What does it cost to align the spins of Th⁵⁴⁺?

Th⁵⁴⁺ (krypton-like thorium) has 36 electrons and a fixed nucleus, with H = Σᵢ(−½∇ᵢ² − 90/rᵢ) + W (continuum, nonrelativistic, atomic units), where W sums 1/rᵢⱼ over 630 pairs. Bound the lowest energy E(S) at total spin S = 0, 3, 5, 8, 11, 13, 14, 17 and 18, and compare it with the ground state's, E₀.

Bounds, including those on the percentage cost of full polarization, are rounded outwards (lower ones down, upper ones up). Gaps and percentages come from the printed numbers.

The Hartree–Fock determinant [Ar] 3d¹⁰ 4s² 4p⁶ ¹S gives E₀ ≤ −22144. A multiplet of spin S or more has a component with 18 + S electrons up and 18 − S down, which fill levels separately. Without W, shell n holds n² of each at −4050/n²:

S | up, by shell | down, by shell | Σ 1/(2n²) | E(S) ≥
0 | 1 + 4 + 9 + 4 | 1 + 4 + 9 + 4 | 13/4 | −26325
3 | 1 + 4 + 9 + 7 | 1 + 4 + 9 + 1 | 13/4 | −26325
5 | 1 + 4 + 9 + 9 | 1 + 4 + 8 | 929/288 | −26129
8 | 1 + 4 + 9 + 12 | 1 + 4 + 5 | 227/72 | −25538
11 | 1 + 4 + 9 + 15 | 1 + 4 + 2 | 887/288 | −24947
13 | 1 + 4 + 9 + 16 + 1 | 1 + 4 | 151/50 | −24462
14 | 1 + 4 + 9 + 16 + 2 | 1 + 3 | 583/200 | −23612
17 | 1 + 4 + 9 + 16 + 5 | 1 | 13/5 | −21060
18 | 1 + 4 + 9 + 16 + 6 | 0 | 53/25 | −17172

This already excludes S ≥ 17 for the ground state. Smearing the 36 electrons to Gaussians of width s lowers their repulsion, and their difference from a screening charge (charges q shaped like exp(−r²/a²)) has a positive Coulomb energy. Dropping that square gives Onsager's inequality W ≥ Σᵢu(rᵢ) − D, with u(r) = maxₛ[Σq erf(r/√(a² + s²))/r − 1/(√(2π)s)] and D = ΣΣqq′/√(π(a² + a′²)). That leaves independent electrons, whose lowest levels we add up. In −½∇² − 90/r + u with no condition on the spin, (q, a) = (1.6, 0.016), (5.8, 0.044), (17.6, 0.12), (10.9, 0.28) gives D ≤ 3987.70 and, per electron, the lower bounds 1s² −3666.45, 2s² −729.01, 2p⁶ −710.47, 3s² −260.55, 3p⁶ −251.67, 3d¹⁰ −235.11, 4s² −128.26, 4p⁶ −124.17, so E₀ ≥ −18437.50 − 3987.70 ≥ −22426.

Refitting the screening for each S, and taking a determinant of that spin, brackets each excitation energy:

S | determinant | E(S) ≤ | E(S) ≥ | E(S) − E₀
0 | [Ar] 3d¹⁰ 4s² 4p⁶ | −22144 | −22426 | 0 to 282
3 | [Ar] 3d¹⁰ 4s² 4p³ 4d³ | −22123 | −22404 | 0 to 303
5 | [Ar] 3d⁹ 4s 4p³ 4d⁵ | −21999 | −22274 | 0 to 427
8 | [Ar] 3d⁶ 4s 4p³ 4d⁵ 4f³ | −21623 | −21883 | 261 to 803
11 | [Ne] 3s² 3p⁴ 3d⁵ 4s 4p³ 4d⁵ 4f⁶ | −21208 | −21451 | 693 to 1218
13 | [Ne] 3s 3p³ 3d⁵ 4s 4p³ 4d⁵ 4f⁷ 5s | −20877 | −21105 | 1039 to 1549
14 | 1s² 2s² 2p⁵ 3s 3p³ 3d⁵ 4s 4p³ 4d⁵ 4f⁷ 5s 5p | −20224 | −20439 | 1705 to 2202
17 | 1s² 2s 2p³ 3s 3p³ 3d⁵ 4s 4p³ 4d⁵ 4f⁷ 5s 5p³ 5d | −18196 | −18364 | 3780 to 4230
18 | 1s 2s 2p³ 3s 3p³ 3d⁵ 4s 4p³ 4d⁵ 4f⁷ 5s 5p³ 5d² | −14527 | −14661 | 7483 to 7899

Here are the certificates for four of these rows. For S = 5, (q, a) = (1.6, 0.016), (6.2, 0.046), (15.9, 0.12), (12.1, 0.27) and D ≤ 3911.08 (the unrounded sum of self-energies near 63.8, 333, 840, 216 and cross terms near 230, 237, 80.8, 866, 309, 735). For S = 8, (q, a) = (1.7, 0.016), (6.2, 0.046), (13.4, 0.12), (14.7, 0.27) and D ≤ 3739.65 (the unrounded sum of self-energies near 72.1, 333, 597, 319 and cross terms near 244, 212, 104, 729, 375, 752). For S = 14, (q, a) = (2, 0.018), (6.9, 0.055), (12.4, 0.15), (14.6, 0.31) and D ≤ 3236.19 (the unrounded sum of self-energies near 88.7, 345, 409, 274 and cross terms near 269, 185, 106, 604, 361, 593). For S = 18, (q, a) = (1.8, 0.026), (6, 0.074), (16.4, 0.19), (11.7, 0.4) and D ≤ 2561.61 (the unrounded sum of self-energies near 49.7, 194, 565, 137 and cross terms near 155, 174, 59.3, 545, 195, 489). Lower bounds on the filled levels:

subshell | S = 5 | S = 8 | S = 14 | S = 18
1s | 1↑ 1↓ −3671.55 | 1↑ 1↓ −3679.36 | 1↑ 1↓ −3717.02 | 1↑ −3797.34
2s | 1↑ 1↓ −732.19 | 1↑ 1↓ −740.41 | 1↑ 1↓ −764.64 | 1↑ −804.37
2p | 3↑ 3↓ −713.91 | 3↑ 3↓ −722.45 | 3↑ 2↓ −749.04 | 3↑ −794.86
3s | 1↑ 1↓ −262.22 | 1↑ 1↓ −266.21 | 1↑ −277.95 | 1↑ −294.48
3p | 3↑ 3↓ −253.48 | 3↑ 3↓ −257.82 | 3↑ −270.57 | 3↑ −288.89
3d | 5↑ 4↓ −237.19 | 5↑ 1↓ −242.58 | 5↑ −257.27 | 5↑ −277.91
4s | 1↑ −128.88 | 1↑ −129.94 | 1↑ −134.57 | 1↑ −141.37
4p | 3↑ −124.82 | 3↑ −125.98 | 3↑ −130.91 | 3↑ −138.27
4d | 5↑ −117.55 | 5↑ −118.94 | 5↑ −124.36 | 5↑ −132.28
4f | empty | 3↑ −110.29 | 7↑ −116.09 | 7↑ −123.97
5s | empty | empty | 1↑ −78.89 | 1↑ −81.83
5p | empty | empty | 1↑ −76.99 | 3↑ −80.14
5d | empty | empty | empty | 2↑ −76.96

So E(5) ≥ −18362.06 − 3911.08 ≥ −22274, E(8) ≥ −18142.51 − 3739.65 ≥ −21883, E(14) ≥ −17202.14 − 3236.19 ≥ −20439 and E(18) ≥ −12098.53 − 2561.61 ≥ −14661. As −21883 > −22144, every ground state of Th⁵⁴⁺ has S ≤ 7. S = 5 is not excluded: its determinant is 145 above the best one, but its gap is 275. Between neighbouring rows the bounds prove E(5) < E(8), E(8) < E(11), E(11) < E(13), E(13) < E(14), E(14) < E(17) and E(17) < E(18).

Each gap, split by evaluating the steps in the determinant, against its exchange energy X (uncertified):

S | gap | smearing loss | dropped square | the rest | X | gap/X
0 | 282 | 125 | 155 | 2 | 300 | 0.94
3 | 281 | 124 | 155 | 2 | 302 | 0.93
5 | 275 | 121 | 151 | 3 | 300 | 0.92
8 | 260 | 113 | 145 | 2 | 294 | 0.88
11 | 243 | 105 | 136 | 2 | 292 | 0.83
13 | 228 | 98 | 129 | 1 | 291 | 0.78
14 | 215 | 92 | 120 | 3 | 281 | 0.77
17 | 168 | 69 | 97 | 2 | 262 | 0.64
18 | 134 | 50 | 83 | 1 | 239 | 0.56

From S = 0 to 18 the antiparallel pairs, which no Fermi hole keeps apart, go from 324 to 0, and the smearing loss from 42% to 21% of X. Full polarization costs between 33.7% and 35.3% of the total binding energy.